Charge transfer with four strictly correlated electrons on 8 sites of a triangular lattice

A finite lattice model has four electrons, at most one per site. Along two unit vectors at 60°, the sites are A (2,0), B (0,2), C (5,0), D (6,0), E (4,1), F (5,1), G (4,2), H (5,2):

    A     C D
         E F
  B       G H

The Coulomb pair energy 120/r is rounded to w = 120, 69, 60, 45, 40, 35, 33, 30, 28, 26, 24, 23 at squared distances r² = 1, 3, 4, 7, 9, 12, 13, 16, 19, 21, 25, 28. For 0 ≤ x ≤ 0.8 the mean occupations are ρ = A 0.1 + x, B 1 − x, C 0.9 − x, D 1 − x, E 0.2 + x, F 0.4, G 0.3, H 0.1 + x. A plan is a mixture of configurations (lists of occupied sites) with these means, and V(x) is the least mean repulsion of any plan.

The pair energies are
   B  C   D   E   F   G   H
A 60 40  30  45  33  35  28
B    28  23  33  26  30  24
C       120 120 120  69  60
D            69 120  60  69
E               120 120  69
F                   120 120
G                       120

Lower bounds. For a potential u on the sites, let c be the least of repulsion minus summed u over the 70 configurations. Averaging over a plan gives V(x) ≥ c + Σ u_i ρ_i(x), a line of slope u_A + u_E + u_H − u_B − u_C − u_D. Each u below is optimal at the stated x, and a configuration that attains c is in brackets.
1. At x = 0, u = (23, 0, 168, 153, 122, 166, 59, 53) has c = 307 − 357 = −50 (ABCF) and Σuρ = 420.3 − 123x, so V ≥ 370.3 − 123x.
2. At x = 0.8, u = (24, 0, 99, 51, 164, 156, 158, 109) has c = 259 − 297 = −38 (ABEH) and Σuρ = 296 + 147x, so V ≥ 258 + 147x.
3. Lines 1 and 2 cross at x ≈ 0.42, where u = (23, 0, 149, 102, 154, 165, 109, 61) has c = 307 − 337 = −30 (ABCF) and Σuρ = 374 − 13x, so V ≥ 344 − 13x.
4. Lines 1 and 3 cross at x ≈ 0.24, where u = (23, 0, 191, 144, 154, 198, 100, 94) has c = 307 − 412 = −105 (ABCF) and Σuρ = 467.6 − 64x, so V ≥ 362.6 − 64x.
5. Lines 2 and 3 cross at x ≈ 0.54, where u = (24, 0, 113, 65, 160, 170, 147, 98) has c = 317 − 354 = −37 (ABEF) and Σuρ = 323 + 104x, so V ≥ 286 + 104x.
6. Lines 1 and 4 cross at x ≈ 0.13, where u = (23, 0, 209, 153, 163, 207, 100, 94) has c = 307 − 439 = −132 (ABCF) and Σuρ = 498.2 − 82x, so V ≥ 366.2 − 82x.
7. Lines 3 and 4 cross at x ≈ 0.36, where u = (23, 0, 182, 135, 154, 198, 109, 94) has c = 307 − 403 = −96 (ABCF) and Σuρ = 453.2 − 46x, so V ≥ 357.2 − 46x.
8. Lines 3 and 5 cross at x ≈ 0.50, where u = (23, 0, 144, 97, 154, 165, 109, 61) has c = 307 − 332 = −25 (ABCF) and Σuρ = 364.5 − 3x, so V ≥ 339.5 − 3x.
9. Lines 2 and 5 cross at x ≈ 0.65, where u = (24, 0, 99, 51, 160, 156, 154, 105) has c = 259 − 289 = −30 (ABEH) and Σuρ = 293.6 + 139x, so V ≥ 263.6 + 139x.
10. Lines 5 and 9 cross at x = 0.64, where u = (24, 0, 113, 65, 160, 170, 154, 105) has c = 304 − 348 = −44 (ABFG) and Σuρ = 325.8 + 111x, so V ≥ 281.8 + 111x.

Upper bounds. At both ends, and wherever the highest line changes, a plan attains it:
x = 0: 0.3 BCDF + 0.3 BCDG + 0.2 BCDE + 0.1 ABDF + 0.1 BCDH costs 0.3·437 + 0.3·330 + 0.2·393 + 0.1·292 + 0.1·324 = 370.3.
Lines 1 and 6, x = 4.1/41 = 0.1: 0.3 BCDG + 0.2 BDEF + 0.1 ABCF + 0.1 ACDH + 0.1 BCDE + 0.1 BCDF + 0.1 BCDH costs 0.3·330 + 0.2·391 + 0.1·307 + 0.1·347 + 0.1·393 + 0.1·437 + 0.1·324 = 358.
Lines 6 and 4, x = 3.6/18 = 0.2: 0.3 BCDG + 0.3 BDEF + 0.2 ACDH + 0.1 ABCF + 0.1 BCEH costs 0.3·330 + 0.3·391 + 0.2·347 + 0.1·307 + 0.1·334 = 349.8.
Lines 4 and 7, x = 5.4/18 = 0.3: 0.3 BCDG + 0.2 ADEH + 0.2 BDEF + 0.1 ABCF + 0.1 ACFH + 0.1 BCEH costs 0.3·330 + 0.2·310 + 0.2·391 + 0.1·307 + 0.1·401 + 0.1·334 = 343.4.
Lines 7 and 3, x = 13.2/33 = 0.4: 0.4 ADEH + 0.2 BCFG + 0.1 ABCF + 0.1 BCDG + 0.1 BCEH + 0.1 BDEF costs 0.4·310 + 0.2·393 + 0.1·307 + 0.1·330 + 0.1·334 + 0.1·391 = 338.8.
Lines 3 and 8, x = 4.5/10 = 0.45: 0.45 ADEH + 0.25 BCFG + 0.1 ABCF + 0.1 BCEH + 0.05 BDEF + 0.05 BDEG costs 0.45·310 + 0.25·393 + 0.1·307 + 0.1·334 + 0.05·391 + 0.05·335 = 338.15.
Lines 8 and 5, x = 53.5/107 = 0.5: 0.5 ADEH + 0.3 BCFG + 0.1 ABEF + 0.1 BCEH costs 0.5·310 + 0.3·393 + 0.1·317 + 0.1·334 = 338.
Lines 5 and 10, x = 4.2/7 = 0.6: 0.3 ADEH + 0.2 AEFH + 0.2 BCEH + 0.1 ABFG + 0.1 ACFG + 0.1 BDEG costs 0.3·310 + 0.2·415 + 0.2·334 + 0.1·304 + 0.1·417 + 0.1·335 = 348.4.
Lines 10 and 9, x = 18.2/28 = 0.65: 0.3 AEFH + 0.2 ADEH + 0.2 BCEH + 0.1 ABFG + 0.1 ADEG + 0.05 ACGH + 0.05 BDEG costs 0.3·415 + 0.2·310 + 0.2·334 + 0.1·304 + 0.1·359 + 0.05·352 + 0.05·335 = 353.95.
Lines 9 and 2, x = 5.6/8 = 0.7: 0.4 AEFH + 0.1 ABEH + 0.1 ACGH + 0.1 ADEG + 0.1 ADEH + 0.1 BCEH + 0.1 BDEG costs 0.4·415 + 0.1·259 + 0.1·352 + 0.1·359 + 0.1·310 + 0.1·334 + 0.1·335 = 360.9.
x = 0.8: 0.4 AEFH + 0.2 AEGH + 0.1 ABEH + 0.1 ADEG + 0.1 ADEH + 0.1 BCEH costs 0.4·415 + 0.2·417 + 0.1·259 + 0.1·359 + 0.1·310 + 0.1·334 = 375.6.
Mixing neighbouring plans attains it in between, so V is exact throughout. Its greatest sag below its end-to-end chord is 35.61, and relative to that the largest gap was 55% with 2 lines, 18% with 3, 14% with 4, 3.5% with 5, 3.3% with 6, 1.3% with 7, 1.1% with 8 and 0.79% with 9.

At a kink two potentials are optimal, so their difference stops a combination of counts n from fluctuating:
x | slope | in every optimal plan
0.1 | −123 → −82 | n(ABD) = 2
0.2 | −82 → −64 | 2n(C) + n(DEF) = 3
0.3 | −64 → −46 | n(G) − n(CD) = −1
0.4 | −46 → −13 | n(ABEG) = 2
0.45 | −13 → −3 | n(CD) = 1
0.5 | −3 → 104 | 70n(G) + 69n(H) + 38n(E) + 37n(F) + 33n(A) + 32n(B) + n(C) = 140, and also n(ABCD) = 2
0.6 | 104 → 111 | n(GH) = 1
0.65 | 111 → 139 | n(CDF) = 1
0.7 | 139 → 147 | n(EGH) = 2
For any bias b between −3 and 104, V(x) − bx is least at x = 0.5.